Building a superpotential for a sum of two powers, one function at a time

In the continuum in three dimensions, H = −∇² + V(r) (ħ = 1, mass ½), with V(r) = r^(3/2) − 4/r. Bound the lowest level E with ℓ = 0 and with ℓ = 1 by factorizing H. Errors are relative to the kinetic energy.

Bounds are rounded outwards (lower ones down, upper ones up). Errors come from the printed numbers, unless stated otherwise.

For ℓ = 0 and any φ(r), let A = d/dr − 1/r + φ. On reduced radial functions H = A†A + L, where L = V + φ′ + 2φ/r − φ², so E ≥ inf L (Barta), as A†A ≥ 0. If the solution of Au = 0 has a finite norm and energy, it gives the upper bound ⟨L⟩. Maximizing inf L is a convex problem. Of 33 candidate terms, each step adds the one that does best and can be rounded and proved in interval arithmetic, with near ties going to the shorter formula. A few of the others, picked by rank, are compared with it, using unrounded and uncertified optima. The tables give each step's bounds, L at a few radii, and the time to round and prove the lower bound. Errors are measured from the middle of the node count's interval.

1. Alone, a constant leaves an error of 6.6%. Using √(2 + r) instead would make it 2.0 times as large, and using 1/(2 + r) instead would make it 3.8 times as large. With φ = 2.1, L = 0.2/r − 4.41 + r^(3/2) ≥ −3.67, tightest at r ≈ 0.45. Here u = r exp(−2.1r).
2. Adding √(2 + r) removes 78% of the error. That gain would be 96% as large with r/√(4 + r²), 79% with r^(3/4) and under 1% with 1/r. With φ = 0.8 + 0.85√(2 + r), L = −2.4/r − 2.085 − 0.7225r + r^(3/2) + 1.7√(2 + r)/r − 1.36√(2 + r) + 0.425/√(2 + r) ≥ −3.42, tightest at r ≈ 0.69. Here u = r exp(−0.8r − 17(2 + r)^(3/2)/30).
3. Adding e^(−r) removes 98% of the error. That gain would be 98% as large with 1/(2 + r), 82% with r e^(−r²) and 44% with 1/r. With φ = −0.88 + 1.75669√(2 + r) + 0.3957e^(−r), L = −5.76/r − 6.9463195122 − 3.0859597561r + r^(3/2) + 3.51338√(2 + r)/r + 3.0917744√(2 + r) + 0.878345/√(2 + r) − 1.390244466√(2 + r)e^(−r) + 0.7914e^(−r)/r + 0.300732e^(−r) − 0.15657849e^(−2r) ≥ −3.3501, tightest at r ≈ 0.41 and 1.1.
4. Adding r/(1 + r²) removes 59% of the error. That gain would be 47% as large with r e^(−25r²). With φ = −1.12 + 1.869√(2 + r) + 0.4779e^(−r) + 0.03165r/(1 + r²), φ′ = 0.9345/√(2 + r) − 0.4779e^(−r) − 0.03165(1 + r)(r − 1)/(1 + r²)² and L ≥ −3.34937, tightest at r ≈ 0.27, 0.85 and 1.3.
5. Adding e^(−0.5r) removes 65% of the error. That gain would be 97% as large with r e^(−r). With φ = −1.33 + 1.952√(2 + r) + 0.4146e^(−r) + 0.02273r/(1 + r²) + 0.15486e^(−0.5r), φ′ = 0.976/√(2 + r) − 0.4146e^(−r) − 0.02273(1 + r)(r − 1)/(1 + r²)² − 0.07743e^(−0.5r) and L ≥ −3.34904, tightest at r ≈ 0.25, 0.69 and 1.4.

A validated node count gives −3.34886176 < E < −3.34886175, with a kinetic energy near 4.84.
step | lower | error | upper | error | L(0.08) | L(0.31) | L(0.6) | L(1) | L(2) | time
1 | −3.67 | 6.6% | −3.314 | 0.72% | −1.89 | −3.59 | −3.61 | −3.21 | −1.48 | 6 ms
2 | −3.42 | 1.5% | −3.3473 | 0.032% | −3.140 | −3.331 | −3.414 | −3.373 | −2.709 | 30 ms
3 | −3.3501 | 0.026% | −3.3488591 | 0.000055% | −3.3389 | −3.3496 | −3.3497 | −3.3500 | −3.3186 | 90 ms
4 | −3.34937 | 0.011% | −3.34886147 | 5.9×10⁻⁶% | −3.3370 | −3.34929 | −3.34916 | −3.34933 | −3.34230 | 0.1 s
5 | −3.34904 | 0.0037% | −3.34886159 | 3.4×10⁻⁶% | −3.34661 | −3.34898 | −3.34901 | −3.34889 | −3.34407 | 0.2 s

Refitting without one term multiplies the final unrounded error by 12 (a constant), 40 (√(2 + r)), 32 (e^(−r)), 6.2 (r/(1 + r²)) and 2.9 (e^(−0.5r)). At step 4 the dual optimum (uncertified), the lowest-energy distribution that these terms can't rule out, puts probabilities 0.40, 0.52 and 0.08 at r ≈ 0.259, 0.873 and 1.32. Its ⟨r⟩ ≈ 0.663 and ⟨V⟩ ≈ −8.20 compare with the true 0.662 and −8.19.

For ℓ = 1, L = V + φ′ + 4φ/r − φ².

1. Alone, √(1 + r) leaves an error of 5.8%. Using a constant instead would make it 3.2 times as large, and using 1/(5 + r) instead would make it 4.8 times as large. With φ = 1.1√(1 + r), L = −4/r − 1.21 − 1.21r + r^(3/2) + 4.4√(1 + r)/r + 0.55/√(1 + r) ≥ 1.11, tightest at r ≈ 1.3. Here u = r² exp(−11(1 + r)^(3/2)/15).
2. Adding r e^(−r) removes 79% of the error. That gain would be 97% as large with r/(1 + r²). With φ = 1.31√(1 + r) − 0.86r e^(−r), L = −4/r − 1.7161 − 1.7161r + r^(3/2) + 5.24√(1 + r)/r + 0.655/√(1 + r) + 2.2532r√(1 + r)e^(−r) − 4.3e^(−r) + 0.86r e^(−r) − 0.7396r²e^(−2r) ≥ 1.247, tightest at r ≈ 1.0 and 2.0. Here u = r² exp(−131(1 + r)^(3/2)/150 − 0.86e^(−r) − 0.86r e^(−r)).
3. Adding r^(3/4) removes 72% of the error. That gain would be 95% as large with e^(−2r). With φ = 1.02√(1 + r) − 0.41r e^(−r) + 0.2144r^(3/4), L = −4/r + 1.0184/r^(1/4) − 1.0404 − 1.0404r + 0.95403264r^(3/2) + 4.08√(1 + r)/r − 0.437376r^(3/4) √(1 + r) + 0.51/√(1 + r) + 0.8364r√(1 + r)e^(−r) − 2.05e^(−r) + 0.41r e^(−r) + 0.175808r^(7/4) e^(−r) − 0.1681r²e^(−2r) ≥ 1.273, tightest at r ≈ 0.71 and 1.7.

A validated node count gives 1.283362 < E < 1.283363, with a kinetic energy near 2.99.
step | lower | error | upper | error | L(0.4) | L(0.85) | L(1.3) | L(1.9) | L(3) | time
1 | 1.11 | 5.8% | 1.294 | 0.36% | 2.04 | 1.28 | 1.12 | 1.27 | 2.23 | 10 ms
2 | 1.247 | 1.2% | 1.2847 | 0.045% | 1.914 | 1.260 | 1.254 | 1.250 | 1.390 | 40 ms
3 | 1.273 | 0.35% | 1.28358 | 0.0073% | 1.318 | 1.275 | 1.277 | 1.276 | 1.482 | 70 ms

At step 3 the dual optimum (uncertified), the lowest-energy distribution that these terms can't rule out, puts probabilities 0.323 and 0.677 at r ≈ 0.701 and 1.72. Its ⟨r⟩ ≈ 1.39 and ⟨V⟩ ≈ −1.70 compare with the true 1.38 and −1.71.

These factorizations alone put the excitation energy between 4.621 and 4.633.